What the relaxed density matrices get wrong

Example 1: CN at 1.14 Å (doublet), in 6-31G

CN, with its nuclei 1.14 Å apart along z. We keep 9 electrons in 16 localized ROHF/6-31G orbitals of the doublet, and freeze 4 core electrons. Filled in Hartree–Fock: 1 = σ(C–N), 2 = πx(C–N), 3 = πy(C–N), 4 = sp(N). Half filled: 5 = sp(C). Empty: 6 = σ*(C–N), 7 = πx*(C–N), 8 = πy*(C–N). Outer (empty, and beyond the valence shells): 9–12 = s, px, py, pz on C; 13–16 = s, px, py, pz on N.

H is the Hamiltonian in these orbitals, defined by its integrals rounded to doubles, and E₀ is its lowest doublet energy, in this finite basis and not the continuum. Energies are in millihartree, measured from the Hartree–Fock energy, rounded to −92.14053 hartree. Hartree–Fock means the solution that our iterations reach, which need not be the lowest. Bounds are proved, rounding errors included, and other numbers are only computed. The bounds are rounded outwards, and the windows between them come from the printed numbers. A solve can stop short of its optimum, usually by under 0.1 millihartree, so two solves of the same program can differ slightly.

A lower bound L comes from a semidefinite program that writes H − L as a sum of squares, plus terms that vanish at this electron number and spin. The P, Q and G conditions supply the squares O†O in which O is a sum of terms a_p a_q (P), of terms a†_p a†_q (Q), or of terms a†_p a_q and a constant (G). The T2′ condition supplies (C + u)†(C + u) + (C + v)(C + v)†, whose three-body parts cancel. Here C is a sum of cubic terms a†_p a_q a_r, and u and v are sums of single annihilators. The T1 condition supplies C†C + CC† with C a sum of terms a_p a_q a_r. We take the state with S_z = S, and call cubic terms doublet or quartet as they change S_z by ½ or 3/2. The quartet part of T2′ has no u or v, so it is plain T2. The dual program minimizes the energy over one- and two-electron density matrices that give the vanishing terms a zero mean and no allowed square a negative one. No real state need have these relaxed density matrices. A square's mean is a quadratic form in its coefficients, so each condition says that this form's matrix has no negative eigenvalue. To write it, we normal-order the terms with respect to Hartree–Fock, and count distinct products of spin-orbital operators as orthonormal.

An upper bound comes from a trial state, for which we try two or more choices of orbitals and starting point, suggested by a rough solve with the whole T2′ doublet, and keep the most promising. Apart from the bound, we compute the state's second-order perturbation correction, from a random sample of its terms if there are too many to sum. After the rough solve, each solve starts near the trial state's density matrices or from an earlier solution, so a relaxed value that hardly affects the lower bound can stay too close to the trial state's.

A selected-CI trial state of about 400,000 determinants in natural orbitals gives E₀ ≤ −217.2, and second-order perturbation theory would lower its energy by less than 0.01. In the tables of lower bounds, each row adds its own conditions to P, Q and G. T2′ there means its doublet part. Some rows restrict the index triples pqr of C, but not u and v. Occupied means filled or half filled in Hartree–Fock, and outer orbitals are the empty ones beyond the valence shells. Before the bound comes the lowest eigenvalue of the added matrix at the relaxed density matrices of P, Q and G, in thousandths. A negative eigenvalue is a violation, and any above −0.05 is shown as 0.
conditions | T2′ triples | lowest eigenvalue | E₀ ≥ | window
(a) P, Q and G alone | 0 | – | −262.2 | 45.0
(b) T1 | – | −22.3 | −248.0 | 30.8
(c) T2 quartet | – | −23.2 | −246.1 | 28.9
(d) T2′ with at least one index occupied | 2765 | −40.9 | −221.0 | 3.8
(e) T2′ with no outer index | 512 | −32.0 | −246.8 | 29.6
(f) T2′ in full | 4096 | −41.1 | −219.3 | 2.1

To see how each relaxation gets below the truth, we compare its density matrices with the trial state's, which are themselves only approximate. Write H as its Hartree–Fock energy plus the Fock operator and the repulsion, both normal-ordered with respect to Hartree–Fock. The class (pq|rs) holds the repulsion's terms that move one electron from q to p and another from s to r, and their adjoints, where f is a filled spin orbital and e an empty one. These are their means.
part of H | trial state | (a) | (b) | (c) | (d) | (e) | (f)
Fock operator | 282.5 | 394.9 | 364.3 | 377.4 | 303.7 | 352.7 | 293.9
(fe|fe), double excitations | −404.6 | −482.8 | −460.7 | −454.5 | −411.3 | −460.6 | −407.8
(fe|ef), exchange between a hole and a particle | 120.7 | 155.7 | 144.8 | 143.0 | 124.9 | 142.7 | 121.9
(ff|ee), attraction between a hole and a particle | −354.1 | −666.6 | −550.5 | −572.8 | −389.2 | −502.0 | −367.4
(ff|ff), scattering of two holes | 88.7 | 207.8 | 164.3 | 165.3 | 99.3 | 142.0 | 91.2
(ee|ee), scattering of two particles | 93.6 | 209.0 | 160.7 | 166.7 | 102.1 | 143.2 | 96.1
(ff|fe), a hole making a particle–hole pair | −12.8 | −31.4 | −26.7 | −26.6 | −17.2 | −23.0 | −15.0
(ee|fe), a particle making a particle–hole pair | −31.3 | −49.1 | −44.2 | −44.5 | −33.2 | −41.8 | −32.2
total, before rounding | −217.2 | −262.4 | −247.9 | −246.0 | −220.9 | −246.7 | −219.3
A total can fall slightly below its proved lower bound, as the relaxed density matrices aren't fully converged.

The Fock operator charges for moving electrons. These are the changes in occupation from Hartree–Fock, in thousandths, for some of the orbitals.
orbital | trial state | (a) | (b) | (c) | (d) | (e) | (f)
1 σ(C–N) | −25 | −35 | −32 | −32 | −27 | −30 | −26
2 πx(C–N) | −91 | −127 | −121 | −127 | −97 | −108 | −95
4 sp(N) | −81 | −127 | −109 | −111 | −92 | −106 | −85
5 sp(C) | 51 | 115 | 95 | 101 | 59 | 68 | 55
6 σ*(C–N) | 18 | 24 | 22 | 23 | 18 | 20 | 18
7 πx*(C–N) | 89 | 106 | 102 | 108 | 95 | 100 | 92
9 outer s(C) | 5.8 | 9.4 | 8.9 | 8.6 | 6.3 | 9.2 | 6.0
10 outer px(C) | 4.0 | 6.3 | 6.1 | 5.6 | 4.3 | 6.3 | 4.1
13 outer s(N) | 7.1 | 9.7 | 9.1 | 9.1 | 7.4 | 9.9 | 7.3
14 outer px(N) | 5.6 | 8.4 | 7.8 | 7.6 | 6.0 | 8.1 | 5.8

Next we sort the amplitudes ⟨a†_a↑ a†_b↓ a_j↓ a_i↑⟩ of the double excitations by their size in the trial state. The entries are the sums of their squares, in thousandths.
size (leaving out those under 0.0003) | number | trial state | (a) | (b) | (c) | (d) | (e) | (f)
over 0.03 | 21 | 80.6 | 116 | 97.5 | 99.9 | 84.0 | 91.3 | 82.4
0.01 to 0.03 | 73 | 17.3 | 34.4 | 27.3 | 26.7 | 18.1 | 26.1 | 17.7
0.003 to 0.01 | 259 | 7.11 | 17.7 | 14.3 | 12.9 | 7.53 | 18.1 | 7.37
0.001 to 0.003 | 219 | 0.97 | 4.1 | 2.7 | 2.5 | 1.0 | 3.7 | 1.0
0.0003 to 0.001 | 115 | 0.046 | 1.4 | 0.55 | 0.33 | 0.053 | 0.68 | 0.050

Last, in each class, some of the single means that P, Q and G get most wrong. Each is of a†_p↑ a†_r↓ a_s↓ a_q↑, normal-ordered and in thousandths, and comes after its coefficient (pq|rs) in H.

Double excitations:
p,q,r,s | (pq|rs) | trial state | (a) | (b) | (c) | (d) | (e) | (f)
3,7,3,7: πy(C–N), πx*(C–N), πy(C–N), πx*(C–N) | 16 | −11.4 | 13.5 | −3.7 | −1.5 | −11.0 | −9.9 | −11.0
3,8,4,5: πy(C–N), πy*(C–N), sp(N), sp(C) | −52 | 76.2 | 93.4 | 82.2 | 82.1 | 79.9 | 84.5 | 77.7
4,7,2,5: sp(N), πx*(C–N), πx(C–N), sp(C) | −13 | 33.0 | 55.3 | 43.8 | 43.0 | 33.8 | 39.8 | 33.4
4,8,4,8: sp(N), πy*(C–N), sp(N), πy*(C–N) | 64 | −42.3 | −74.3 | −56.5 | −56.2 | −43.9 | −49.2 | −43.2
5,8,1,8: sp(C), πy*(C–N), σ(C–N), πy*(C–N) | 19 | −16.6 | −39.1 | −30.2 | −27.0 | −17.0 | −22.2 | −16.7
5,7,4,7: sp(C), πx*(C–N), sp(N), πx*(C–N) | −12 | 26.0 | 51.3 | 34.8 | 28.9 | 27.5 | 28.3 | 26.6
6,4,5,4: σ*(C–N), sp(N), sp(C), sp(N) | 16 | −8.8 | −23.8 | −14.1 | −12.9 | −9.1 | −10.3 | −8.9
6,2,7,1: σ*(C–N), πx(C–N), πx*(C–N), σ(C–N) | 31 | −18.5 | −34.5 | −29.0 | −32.9 | −19.1 | −21.8 | −19.1
8,3,7,2: πy*(C–N), πy(C–N), πx*(C–N), πx(C–N) | 130 | −75.8 | −94.0 | −86.6 | −77.9 | −77.4 | −79.2 | −76.4

Exchange between a hole and a particle:
p,q,r,s | (pq|rs) | trial state | (a) | (b) | (c) | (d) | (e) | (f)
2,7,8,3: πx(C–N), πx*(C–N), πy*(C–N), πy(C–N) | 130 | 14.8 | 20.0 | 18.5 | 17.3 | 14.4 | 16.9 | 14.1
5,8,5,3: sp(C), πy*(C–N), sp(C), πy(C–N) | 30 | −1.4 | −5.5 | −3.9 | −3.8 | −1.6 | −2.0 | −1.5
5,6,7,2: sp(C), σ*(C–N), πx*(C–N), πx(C–N) | −55 | −7.4 | −11.7 | −9.8 | −9.8 | −7.7 | −8.4 | −7.5

Attraction between a hole and a particle:
p,q,r,s | (pq|rs) | trial state | (a) | (b) | (c) | (d) | (e) | (f)
8,8,3,3: πy*(C–N), πy*(C–N), πy(C–N), πy(C–N) | 530 | −27.5 | −41.9 | −35.0 | −42.0 | −30.2 | −32.4 | −29.3
8,8,4,4: πy*(C–N), πy*(C–N), sp(N), sp(N) | 502 | −11.7 | −27.9 | −19.6 | −19.6 | −13.7 | −17.1 | −12.8

Scattering of two holes:
p,q,r,s | (pq|rs) | trial state | (a) | (b) | (c) | (d) | (e) | (f)
2,2,4,4: πx(C–N), πx(C–N), sp(N), sp(N) | 488 | 9.5 | 22.9 | 15.6 | 16.4 | 11.2 | 14.6 | 10.2
4,4,4,4: sp(N), sp(N), sp(N), sp(N) | 742 | 7.8 | 19.8 | 15.6 | 13.2 | 8.3 | 12.6 | 7.8
5,5,3,3: sp(C), sp(C), πy(C–N), πy(C–N) | 433 | 8.2 | 18.9 | 14.4 | 15.2 | 9.6 | 12.3 | 8.7
5,5,4,4: sp(C), sp(C), sp(N), sp(N) | 317 | 4.4 | 16.7 | 11.0 | 11.9 | 6.8 | 12.7 | 5.7

Scattering of two particles:
p,q,r,s | (pq|rs) | trial state | (a) | (b) | (c) | (d) | (e) | (f)
8,8,5,5: πy*(C–N), πy*(C–N), sp(C), sp(C) | 478 | 17.2 | 29.9 | 28.7 | 28.2 | 18.8 | 21.9 | 17.8
8,8,8,8: πy*(C–N), πy*(C–N), πy*(C–N), πy*(C–N) | 556 | 21.1 | 32.8 | 27.1 | 27.1 | 22.4 | 23.9 | 21.9

A hole making a particle–hole pair:
p,q,r,s | (pq|rs) | trial state | (a) | (b) | (c) | (d) | (e) | (f)
1,16,1,4: σ(C–N), outer pz(N), σ(C–N), sp(N) | −2 | 1.8 | 6.9 | 4.1 | 3.8 | 2.0 | 3.9 | 1.8
4,7,2,4: sp(N), πx*(C–N), πx(C–N), sp(N) | −50 | 7.2 | 18.0 | 11.9 | 14.7 | 9.1 | 11.0 | 8.2
4,6,4,4: sp(N), σ*(C–N), sp(N), sp(N) | 34 | −2.2 | −9.0 | −4.8 | −4.5 | −2.6 | −3.1 | −2.4
4,5,5,4: sp(N), sp(C), sp(C), sp(N) | 30 | 0.8 | 5.7 | 2.0 | 4.8 | 1.9 | 4.8 | 1.4

A particle making a particle–hole pair:
p,q,r,s | (pq|rs) | trial state | (a) | (b) | (c) | (d) | (e) | (f)
5,6,5,5: sp(C), σ*(C–N), sp(C), sp(C) | −74 | 5.9 | 18.9 | 13.3 | 14.1 | 6.8 | 8.3 | 6.3
5,7,5,7: sp(C), πx*(C–N), sp(C), πx*(C–N) | 46 | −5.6 | −20.4 | −13.9 | −12.7 | −6.7 | −7.6 | −6.0

With P, Q and G alone, 16 of the 26 errors here that have a nonzero coefficient lower the energy. Over whole classes, that relaxation's errors are 112.4 in the Fock operator, −78.2 in the double excitations, 35.0 in the exchange, −312.5 + 119.1 + 115.4 = −78.0 in the attraction and scattering together, and −18.6 − 17.8 = −36.4 in the last two classes.

Example 2: triplet cyanonitrene, in 6-31G

The definitions and methods carry over from above, with every symbol now referring to this example.

Triplet cyanonitrene (CN₂, SMILES N#C[N], with its heavy atoms numbered from the left). Its nuclei are fixed at these points, in Å:
N1 0 0 1.206
C 0 0 0
N3 0 0 −1.206
We keep 14 electrons in 24 localized ROHF/6-31G orbitals of the triplet, and freeze 6 core electrons. Filled in Hartree–Fock: 1 = sp(N1), 2 = σ(N1–C), 3 = πx(N1–C–N3), 4 = πy(N1–C–N3), 5 = σ(C–N3), 6 = sp(N3). Half filled: 7 = px(N1) − px(N3), 8 = py(N1) − py(N3). Empty: 9 = σ*(N1–C), 10 = πx*(N1–C–N3), 11 = πy*(N1–C–N3), 12 = σ*(C–N3). Outer (empty, and beyond the valence shells): 13–16 = s, px, py, pz on N1; 17–20 = s, px, py, pz on C; 21–24 = s, px, py, pz on N3.

H is the Hamiltonian in these orbitals, defined by its integrals rounded to doubles, and E₀ is its lowest triplet energy, in this finite basis and not the continuum. Energies are in millihartree, measured from the Hartree–Fock energy, rounded to −146.57725 hartree.

A selected-CI trial state of about 2 million determinants in natural orbitals gives E₀ ≤ −328.5, and second-order perturbation theory would lower its energy by 0.91.
conditions | T2′ triples | lowest eigenvalue | E₀ ≥ | window
(a) P, Q and G alone | 0 | – | −410.8 | 82.3
(b) T2 quartet | – | −15.8 | −390.4 | 61.9
(c) T2′ with no outer index | 1728 | −32.3 | −385.9 | 57.4
(d) T2′ in full | 13824 | −39.2 | −332.8 | 4.3

part of H | trial state | (a) | (b) | (c) | (d)
Fock operator | 313.5 | 455.1 | 446.3 | 417.4 | 331.5
(fe|fe), double excitations | −583.6 | −758.0 | −709.9 | −702.9 | −594.2
(fe|ef), exchange between a hole and a particle | 144.9 | 211.1 | 191.1 | 186.4 | 148.3
(ff|ee), attraction between a hole and a particle | −409.0 | −965.1 | −868.4 | −720.3 | −435.2
(ff|ff), scattering of two holes | 101.8 | 332.5 | 282.2 | 225.3 | 108.6
(ee|ee), scattering of two particles | 108.7 | 339.5 | 292.9 | 230.2 | 116.0
(ff|fe), a hole making a particle–hole pair | 10.9 | −0.6 | 1.4 | 2.9 | 9.1
(ee|fe), a particle making a particle–hole pair | −15.8 | −25.2 | −26.0 | −24.8 | −17.1
total, before rounding | −328.6 | −410.8 | −390.4 | −385.9 | −332.9
A total can fall slightly below its proved lower bound, as the relaxed density matrices aren't fully converged.

These are the changes in occupation from Hartree–Fock, in thousandths, for some of the orbitals.
orbital | trial state | (a) | (b) | (c) | (d)
1 sp(N1) | −26 | −59 | −56 | −45 | −29
2 σ(N1–C) | −23 | −32 | −31 | −28 | −24
3 πx(N1–C–N3) | −88 | −101 | −106 | −97 | −91
5 σ(C–N3) | −23 | −32 | −31 | −28 | −24
7 px(N1) − px(N3) | −1 | 11 | 14 | −3 | 1
9 σ*(N1–C) | 24 | 34 | 33 | 28 | 25
10 πx*(N1–C–N3) | 80 | 93 | 97 | 91 | 83
12 σ*(C–N3) | 24 | 34 | 33 | 28 | 25
13 outer s(N1) | 6.9 | 9.8 | 9.3 | 9.9 | 7.2
14 outer px(N1) | 5.7 | 9.0 | 8.2 | 8.8 | 6.0
17 outer s(C) | 3.5 | 8.1 | 7.3 | 8.5 | 3.9
18 outer px(C) | 4.2 | 7.0 | 6.4 | 7.6 | 4.4

Next we sort the amplitudes ⟨a†_a↑ a†_b↓ a_j↓ a_i↑⟩ of the double excitations by their size in the trial state.
size (leaving out those under 0.0003) | number | trial state | (a) | (b) | (c) | (d)
over 0.03 | 12 | 65.6 | 86.5 | 83.2 | 71.4 | 66.7
0.01 to 0.03 | 122 | 35.2 | 68.6 | 59.5 | 50.0 | 36.5
0.003 to 0.01 | 601 | 18.6 | 56.6 | 40.9 | 45.6 | 19.6
0.001 to 0.003 | 801 | 3.10 | 15.0 | 10.4 | 14.6 | 3.33
0.0003 to 0.001 | 1130 | 0.43 | 4.7 | 2.6 | 4.0 | 0.47

Last, in each class, some of the single means that P, Q and G get most wrong.

Double excitations:
p,q,r,s | (pq|rs) | trial state | (a) | (b) | (c) | (d)
1,10,1,10: sp(N1), πx*(N1–C–N3), sp(N1), πx*(N1–C–N3) | 36 | −22.2 | −38.9 | −35.3 | −28.2 | −23.2
2,9,2,9: σ(N1–C), σ*(N1–C), σ(N1–C), σ*(N1–C) | 163 | −45.5 | −62.3 | −58.4 | −51.1 | −46.1
6,10,5,7: sp(N3), πx*(N1–C–N3), σ(C–N3), [px(N1) − px(N3)] | −21 | 6.9 | 29.0 | 19.0 | 11.5 | 7.3
7,10,4,8: [px(N1) − px(N3)], πx*(N1–C–N3), πy(N1–C–N3), [py(N1) − py(N3)] | 110 | −74.5 | −98.8 | −93.3 | −82.6 | −76.4
10,2,9,3: πx*(N1–C–N3), σ(N1–C), σ*(N1–C), πx(N1–C–N3) | 24 | −17.4 | −32.9 | −31.7 | −22.1 | −17.7
11,1,8,1: πy*(N1–C–N3), sp(N1), [py(N1) − py(N3)], sp(N1) | 41 | −27.3 | −44.8 | −42.3 | −37.3 | −28.4
22,5,7,5: outer px(N3), σ(C–N3), [px(N1) − px(N3)], σ(C–N3) | 16 | −4.5 | −20.1 | −14.5 | −14.3 | −4.9

Exchange between a hole and a particle:
p,q,r,s | (pq|rs) | trial state | (a) | (b) | (c) | (d)
3,10,11,4: πx(N1–C–N3), πx*(N1–C–N3), πy*(N1–C–N3), πy(N1–C–N3) | 81 | −0.9 | 3.3 | 2.4 | 1.2 | −1.2
7,10,7,3: [px(N1) − px(N3)], πx*(N1–C–N3), [px(N1) − px(N3)], πx(N1–C–N3) | 128 | 10.4 | 13.5 | 12.2 | 12.2 | 10.0
7,10,8,4: [px(N1) − px(N3)], πx*(N1–C–N3), [py(N1) − py(N3)], πy(N1–C–N3) | 110 | 14.6 | 22.3 | 18.1 | 17.2 | 14.1

Attraction between a hole and a particle:
p,q,r,s | (pq|rs) | trial state | (a) | (b) | (c) | (d)
7,7,8,8: [px(N1) − px(N3)], [px(N1) − px(N3)], [py(N1) − py(N3)], [py(N1) − py(N3)] | 412 | −7.9 | −21.5 | −15.7 | −11.5 | −8.8
10,10,6,6: πx*(N1–C–N3), πx*(N1–C–N3), sp(N3), sp(N3) | 393 | −3.2 | −18.9 | −15.3 | −8.8 | −3.5
11,11,3,3: πy*(N1–C–N3), πy*(N1–C–N3), πx(N1–C–N3), πx(N1–C–N3) | 437 | −13.1 | −25.7 | −24.5 | −15.6 | −13.8

Scattering of two holes:
p,q,r,s | (pq|rs) | trial state | (a) | (b) | (c) | (d)
1,1,1,1: sp(N1), sp(N1), sp(N1), sp(N1) | 774 | 6.4 | 15.7 | 13.3 | 12.4 | 6.8
1,1,6,6: sp(N1), sp(N1), sp(N3), sp(N3) | 172 | 0.2 | 11.7 | 11.2 | 9.8 | 0.6
3,3,1,1: πx(N1–C–N3), πx(N1–C–N3), sp(N1), sp(N1) | 359 | 1.4 | 12.7 | 9.6 | 6.8 | 1.6
7,7,1,1: [px(N1) − px(N3)], [px(N1) − px(N3)], sp(N1), sp(N1) | 415 | 2.1 | 13.0 | 8.6 | 6.8 | 2.3

Scattering of two particles:
p,q,r,s | (pq|rs) | trial state | (a) | (b) | (c) | (d)
10,10,7,7: πx*(N1–C–N3), πx*(N1–C–N3), [px(N1) − px(N3)], [px(N1) − px(N3)] | 428 | 18.6 | 34.3 | 29.2 | 22.6 | 19.8
10,10,8,8: πx*(N1–C–N3), πx*(N1–C–N3), [py(N1) − py(N3)], [py(N1) − py(N3)] | 404 | 9.5 | 27.4 | 26.4 | 12.5 | 10.6
10,10,10,10: πx*(N1–C–N3), πx*(N1–C–N3), πx*(N1–C–N3), πx*(N1–C–N3) | 502 | 10.0 | 16.5 | 16.6 | 12.6 | 10.3

A hole making a particle–hole pair:
p,q,r,s | (pq|rs) | trial state | (a) | (b) | (c) | (d)
4,8,3,7: πy(N1–C–N3), [py(N1) − py(N3)], πx(N1–C–N3), [px(N1) − px(N3)] | 115 | −1.2 | −5.6 | −3.9 | −4.0 | −1.4
8,9,1,4: [py(N1) − py(N3)], σ*(N1–C), sp(N1), πy(N1–C–N3) | 9 | −0.8 | −4.0 | −2.3 | −1.0 | −0.8
8,11,1,1: [py(N1) − py(N3)], πy*(N1–C–N3), sp(N1), sp(N1) | 172 | −0.7 | −6.3 | −3.6 | −1.9 | −1.0

A particle making a particle–hole pair:
p,q,r,s | (pq|rs) | trial state | (a) | (b) | (c) | (d)
4,10,7,8: πy(N1–C–N3), πx*(N1–C–N3), [px(N1) − px(N3)], [py(N1) − py(N3)] | 7 | −0.6 | −3.0 | −2.8 | −1.3 | −0.8
4,11,8,8: πy(N1–C–N3), πy*(N1–C–N3), [py(N1) − py(N3)], [py(N1) − py(N3)] | 53 | 1.7 | −1.5 | −1.3 | 0.8 | 1.3
7,10,11,8: [px(N1) − px(N3)], πx*(N1–C–N3), πy*(N1–C–N3), [py(N1) − py(N3)] | 113 | 6.9 | 10.9 | 9.5 | 7.7 | 6.8

With P, Q and G alone, 15 of the 26 errors here that have a nonzero coefficient lower the energy. Over whole classes, that relaxation's errors are 141.6 in the Fock operator, −174.4 in the double excitations, 66.2 in the exchange, −556.1 + 230.7 + 230.8 = −94.6 in the attraction and scattering together, and −11.5 − 9.4 = −20.9 in the last two classes.

Example 3: the methyleneamidogen radical with its C–H3 and C–H4 bonds stretched to 1.25 Å, in 3-21G

The definitions and methods carry over from above, with every symbol now referring to this example.

The methyleneamidogen radical (CH₂N, SMILES C=[N]), with its C–H3 and C–H4 bonds stretched from 1.10 to 1.25 Å. Its nuclei are fixed at these points, in Å:
C 0 0 −0.473
N 0 0 0.74
H3 0 −1.038 −1.17
H4 0 1.038 −1.17
We keep 11 electrons in 20 localized ROHF/3-21G orbitals of the doublet, and freeze 4 core electrons. Filled in Hartree–Fock: 1 = σ(C–N), 2 = πx(C–N), 3 = σ(C–H3), 4 = σ(C–H4), 5 = sp(N). Half filled: 6 = py(N). Empty: 7 = σ*(C–N), 8 = πx*(C–N), 9 = σ*(C–H3), 10 = σ*(C–H4). Outer (empty, and beyond the valence shells): 11–14 = s, px, py, pz on C; 15–18 = s, px, py, pz on N; 19 = s on H3; 20 = s on H4.

H is the Hamiltonian in these orbitals, defined by its integrals rounded to doubles, and E₀ is its lowest doublet energy, in this finite basis and not the continuum. Energies are in millihartree, measured from the Hartree–Fock energy, rounded to −92.86445 hartree.

We take the state with S_z = S, and use the terms of T2′ that change S_z by ½.

A selected-CI trial state of about 2 million determinants in natural orbitals gives E₀ ≤ −214.3, and second-order perturbation theory would lower its energy by 0.06.
conditions | T2′ triples | lowest eigenvalue | E₀ ≥ | window
(a) P, Q and G alone | 0 | – | −268.6 | 54.3
(b) T2′ with at most one outer index | 4000 | −31.1 | −222.4 | 8.1
(c) T2′ in full | 8000 | −33.7 | −216.2 | 1.9

part of H | trial state | (a) | (b) | (c)
Fock operator | 277.4 | 374.2 | 302.2 | 285.8
(fe|fe), double excitations | −405.0 | −510.7 | −421.1 | −408.5
(fe|ef), exchange between a hole and a particle | 84.6 | 118.3 | 90.2 | 85.4
(ff|ee), attraction between a hole and a particle | −302.4 | −658.1 | −347.9 | −313.9
(ff|ff), scattering of two holes | 74.4 | 219.3 | 88.8 | 77.1
(ee|ee), scattering of two particles | 82.0 | 226.9 | 96.2 | 84.8
(ff|fe), a hole making a particle–hole pair | −3.1 | −10.8 | −6.4 | −4.0
(ee|fe), a particle making a particle–hole pair | −22.3 | −27.7 | −24.3 | −22.9
total, before rounding | −214.3 | −268.6 | −222.3 | −216.1

These are the changes in occupation from Hartree–Fock, in thousandths, for some of the orbitals.
orbital | trial state | (a) | (b) | (c)
1 σ(C–N) | −22 | −28 | −22 | −22
2 πx(C–N) | −92 | −117 | −96 | −95
3 σ(C–H3) | −49 | −60 | −51 | −50
5 sp(N) | −21 | −47 | −27 | −23
6 py(N) | 3.5 | 7.3 | −0.5 | 4.1
7 σ*(C–N) | 22 | 29 | 23 | 22
8 πx*(C–N) | 89 | 111 | 94 | 91
9 σ*(C–H3) | 40 | 53 | 42 | 41
11 outer s(C) | 2.7 | 4.4 | 3.5 | 2.8
12 outer px(C) | 5.0 | 7.4 | 6.1 | 5.2
15 outer s(N) | 4.5 | 5.6 | 5.2 | 4.6
16 outer px(N) | 4.1 | 6.1 | 4.9 | 4.2
19 outer s(H3) | 2.3 | 3.2 | 3.0 | 2.4

Next we sort the amplitudes ⟨a†_a↑ a†_b↓ a_j↓ a_i↑⟩ of the double excitations by their size in the trial state.
size (leaving out those under 0.0003) | number | trial state | (a) | (b) | (c)
over 0.03 | 10 | 58.6 | 74.2 | 60.4 | 59.3
0.01 to 0.03 | 78 | 25.8 | 52.6 | 28.5 | 26.5
0.003 to 0.01 | 428 | 11.4 | 40.7 | 13.4 | 11.9
0.001 to 0.003 | 780 | 2.51 | 11.5 | 3.04 | 2.63
0.0003 to 0.001 | 1010 | 0.40 | 3.7 | 0.49 | 0.42

Last, in each class, some of the single means that P, Q and G get most wrong.

Double excitations:
p,q,r,s | (pq|rs) | trial state | (a) | (b) | (c)
2,8,3,6: πx(C–N), πx*(C–N), σ(C–H3), py(N) | 36 | −29.6 | −50.6 | −31.9 | −30.6
3,9,2,8: σ(C–H3), σ*(C–H3), πx(C–N), πx*(C–N) | 44 | −28.0 | −45.2 | −28.8 | −28.2
4,9,4,7: σ(C–H4), σ*(C–H3), σ(C–H4), σ*(C–N) | −13 | 4.9 | 23.1 | 5.6 | 5.1
6,10,2,8: py(N), σ*(C–H4), πx(C–N), πx*(C–N) | 41 | −24.3 | −43.8 | −25.4 | −25.1
8,4,8,3: πx*(C–N), σ(C–H4), πx*(C–N), σ(C–H3) | 14 | −7.7 | −36.4 | −9.9 | −8.3
8,5,8,5: πx*(C–N), sp(N), πx*(C–N), sp(N) | 60 | −40.5 | −67.4 | −46.6 | −41.3
9,6,9,3: σ*(C–H3), py(N), σ*(C–H3), σ(C–H3) | 34 | −29.7 | −46.7 | −30.8 | −30.1

Exchange between a hole and a particle:
p,q,r,s | (pq|rs) | trial state | (a) | (b) | (c)
2,8,6,3: πx(C–N), πx*(C–N), py(N), σ(C–H3) | 36 | 10.2 | 14.0 | 10.9 | 10.2
6,10,8,2: py(N), σ*(C–H4), πx*(C–N), πx(C–N) | 41 | 9.0 | 12.9 | 9.5 | 9.0
8,6,2,6: πx*(C–N), py(N), πx(C–N), py(N) | −16 | 0.5 | 3.8 | 0.5 | 0.5

Attraction between a hole and a particle:
p,q,r,s | (pq|rs) | trial state | (a) | (b) | (c)
5,5,6,6: sp(N), sp(N), py(N), py(N) | 597 | −1.7 | −14.1 | −3.4 | −2.4
8,8,3,3: πx*(C–N), πx*(C–N), σ(C–H3), σ(C–H3) | 402 | −3.3 | −16.2 | −4.0 | −3.5
8,8,5,5: πx*(C–N), πx*(C–N), sp(N), sp(N) | 501 | −3.1 | −14.5 | −4.5 | −3.5
10,10,5,5: σ*(C–H4), σ*(C–H4), sp(N), sp(N) | 272 | −0.9 | −11.1 | −1.3 | −0.9

Scattering of two holes:
p,q,r,s | (pq|rs) | trial state | (a) | (b) | (c)
2,2,5,5: πx(C–N), πx(C–N), sp(N), sp(N) | 475 | 1.8 | 10.6 | 2.6 | 1.9
3,3,5,5: σ(C–H3), σ(C–H3), sp(N), sp(N) | 263 | 0.5 | 12.4 | 1.7 | 0.7
5,5,5,5: sp(N), sp(N), sp(N), sp(N) | 780 | 5.4 | 13.9 | 6.9 | 5.6
6,6,2,2: py(N), py(N), πx(C–N), πx(C–N) | 466 | 8.6 | 17.6 | 11.8 | 9.1

Scattering of two particles:
p,q,r,s | (pq|rs) | trial state | (a) | (b) | (c)
8,8,6,6: πx*(C–N), πx*(C–N), py(N), py(N) | 479 | 8.1 | 24.3 | 9.6 | 9.1
10,10,6,6: σ*(C–H4), σ*(C–H4), py(N), py(N) | 325 | 5.8 | 15.9 | 6.9 | 6.4

A hole making a particle–hole pair:
p,q,r,s | (pq|rs) | trial state | (a) | (b) | (c)
5,8,2,5: sp(N), πx*(C–N), πx(C–N), sp(N) | −50 | 0.3 | 5.2 | 1.4 | 0.7
6,6,2,8: py(N), py(N), πx(C–N), πx*(C–N) | −125 | 1.6 | 5.8 | 2.4 | 1.9
6,5,6,1: py(N), sp(N), py(N), σ(C–N) | 42 | −0.6 | −4.0 | −0.7 | −0.6
8,5,2,1: πx*(C–N), sp(N), πx(C–N), σ(C–N) | −37 | 0.2 | 4.2 | 0.3 | 0.3

A particle making a particle–hole pair:
p,q,r,s | (pq|rs) | trial state | (a) | (b) | (c)
5,7,6,6: sp(N), σ*(C–N), py(N), py(N) | −1 | −0.4 | 3.2 | −0.4 | −0.4
8,8,6,3: πx*(C–N), πx*(C–N), py(N), σ(C–H3) | −36 | 0.0 | −2.1 | −0.7 | 0.0

With P, Q and G alone, 17 of the 26 errors here that have a nonzero coefficient lower the energy. Over whole classes, that relaxation's errors are 96.8 in the Fock operator, −105.7 in the double excitations, 33.7 in the exchange, −355.7 + 144.9 + 144.9 = −65.9 in the attraction and scattering together, and −7.7 − 5.4 = −13.1 in the last two classes.